Ground-state bootstrap of three planar rotors with cosine coupling

The angles φⱼ have period 2π, and nⱼ = −i ∂/∂φⱼ has no cut-off. H = 2n₁² + n₂² + n₃² + V, with
  V = −4 cos φ₁ − 4 cos φ₂ − 4 cos φ₃ − 4 cos(φ₁ − φ₃) − cos(φ₁ − φ₂) + 4 cos(φ₂ − φ₃).
Bound the ground energy E₀ on both sides.

Bounds, including derived ones, are rounded outwards (lower ones down, upper ones up). Gaps and growth factors come from the printed numbers.

The ground state is invariant under (φ₁, φ₂, φ₃) → (−φ₁, −φ₂, −φ₃). For an angle θ, write i[H, θ] = 2κm with [θ, m] = i, and V′ = i[m, V]. The stationarity of m sin tθ is the recursion 2κt⟨m cos tθ m⟩ = ⟨V′ sin tθ⟩ − ½κt³⟨cos tθ⟩. For instance, at t = 1:
  θ = φ₁: κ = 2, m = n₁, V′ = 4 sin φ₁ + 4 sin(φ₁ − φ₃) + sin(φ₁ − φ₂)
    ⟨m cos θ m⟩ = 0.5 − 0.25⟨cos φ₁⟩ + 0.125⟨cos φ₂⟩ + 0.5⟨cos φ₃⟩ − 0.5⟨cos 2φ₁⟩ − 0.5⟨cos(2φ₁ − φ₃)⟩ − 0.125⟨cos(2φ₁ − φ₂)⟩
  θ = φ₁ − φ₃: κ = 3, m = (2n₁ − n₃)/3, V′ = (8 sin φ₁ − 4 sin φ₃ + 12 sin(φ₁ − φ₃) + 2 sin(φ₁ − φ₂) − 4 sin(φ₂ − φ₃))/3
    ⟨m cos θ m⟩ = (12 + 4⟨cos φ₁⟩ + 8⟨cos φ₃⟩ − 9⟨cos(φ₁ − φ₃)⟩ − 4⟨cos(φ₁ − φ₂)⟩ + 2⟨cos(φ₂ − φ₃)⟩ − 8⟨cos(2φ₁ − φ₃)⟩ − 4⟨cos(φ₁ − 2φ₃)⟩ − 12⟨cos(2φ₁ − 2φ₃)⟩ − 2⟨cos(2φ₁ − φ₂ − φ₃)⟩ + 4⟨cos(φ₁ + φ₂ − 2φ₃)⟩)/36
  θ = φ₁ − φ₂: κ = 3, m = (2n₁ − n₂)/3, V′ = (8 sin φ₁ − 4 sin φ₂ + 8 sin(φ₁ − φ₃) + 3 sin(φ₁ − φ₂) + 4 sin(φ₂ − φ₃))/3
    ⟨m cos θ m⟩ = (3 + 4⟨cos φ₁⟩ + 8⟨cos φ₂⟩ − 4⟨cos(φ₁ − φ₃)⟩ − 9⟨cos(φ₁ − φ₂)⟩ + 8⟨cos(φ₂ − φ₃)⟩ − 8⟨cos(2φ₁ − φ₂)⟩ − 4⟨cos(φ₁ − 2φ₂)⟩ − 8⟨cos(2φ₁ − φ₂ − φ₃)⟩ − 3⟨cos(2φ₁ − 2φ₂)⟩ + 4⟨cos(φ₁ − 2φ₂ + φ₃)⟩)/36

For a real periodic F, H is the local energy ε = (H exp F)/exp F plus a positive form in the operators ∂ⱼ − ∂ⱼF. Take
  F = 0.9 cos φ₁ + 1.1 cos φ₂ + 1.2 cos φ₃ + 0.4 cos(φ₁ − φ₃) − 0.7 cos(φ₂ − φ₃)
  ∂₁F = −0.9 sin φ₁ − 0.4 sin(φ₁ − φ₃)
  ∂₂F = −1.1 sin φ₂ + 0.7 sin(φ₂ − φ₃)
  ∂₃F = −1.2 sin φ₃ + 0.4 sin(φ₁ − φ₃) − 0.7 sin(φ₂ − φ₃)
  ε = −2.865 − 2.68 cos φ₁ − 2.06 cos φ₂ − 2.75 cos φ₃ + 0.81 cos 2φ₁ − 2.8 cos(φ₁ − φ₃) − 0.72 cos(φ₁ − φ₂) + 0.605 cos 2φ₂ + 2.6 cos(φ₂ − φ₃) + 0.72 cos 2φ₃ + 0.72 cos(2φ₁ − φ₃) + 0.48 cos(φ₁ − 2φ₃) − 0.77 cos(2φ₂ − φ₃) − 0.84 cos(φ₂ − 2φ₃) + 0.24 cos(2φ₁ − 2φ₃) − 0.28 cos(φ₁ + φ₂ − 2φ₃) + 0.49 cos(2φ₂ − 2φ₃)
A sum of squares proves ε ≥ −9.46, so E₀ ≥ −9.46.

At level L, an operator O combines products of up to L of V's exponentials, and of up to L − 1 with one nⱼ. Every state has ⟨O†O⟩ ≥ 0, and the ground state is stationary and has ⟨O†[H, O]⟩ ≥ 0 too. The least and greatest ⟨H⟩ that they allow bound E₀, by exactly checked semidefinite duals. The gap is from the lower bound to the best trial energy, relative to the zero-point energy, E₀ − min V ≈ 4.94.

L | operators | lower, from ⟨O†O⟩ alone | lower | upper | gap | seconds
1 | 16 | −9.31 | −9.12 | none | 0.10 | 0.1
2 | 94 | −8.664 | −8.632 | −7.27 | 0.0024 | 24

Trial states give E₀ ≤ −8.17 (a product state) and E₀ ≤ −8.620 (all |nⱼ| ≤ 9). With constraints left out at level 2:

restriction | lower | distance from the best trial energy grows by
no exponential multiplies an nⱼ | −8.73 | ×9.2
only multiples of one term's angle | −8.642 | ×1.8
no new operator uses φ₁ − φ₃ | −8.637 | ×1.4

The constraints bound other means too. The last two columns are uncertified.

mean of | certified at level 2, with ⟨H⟩ ≤ the trial energy | an optimum of ⟨O†O⟩ ≥ 0 at level 1 | product state
cos(φ₁ − φ₂) | [0.434, 0.473] | 0.38 | 0.44
cos(φ₁ − φ₃) | [0.7035, 0.7115] | 0.69 | 0.66
cos(φ₂ − φ₃) | [0.254, 0.296] | 0.075 | 0.30
cos φ₁ | [0.7950, 0.8010] | 0.79 | 0.81

The mean of 4 cos(φ₂ − φ₃) is provably positive, so that term is frustrated. O = 0.1 sin φ₁ − sin φ₂ + 0.6 sin φ₃ − 0.2 sin(φ₂ − φ₃) has zero mean, ⟨O[H, O]⟩ ≤ 1.072 and ⟨O²⟩ ≥ 1.066, so E₁ − E₀ ≤ 1.006 (diagonalization gives 0.889). The harmonic approximation min V + ½Σω, with min V ≈ −13.565 and ω ≈ 2.33, 2.96, 6.06, gives −7.89, which is provably too high.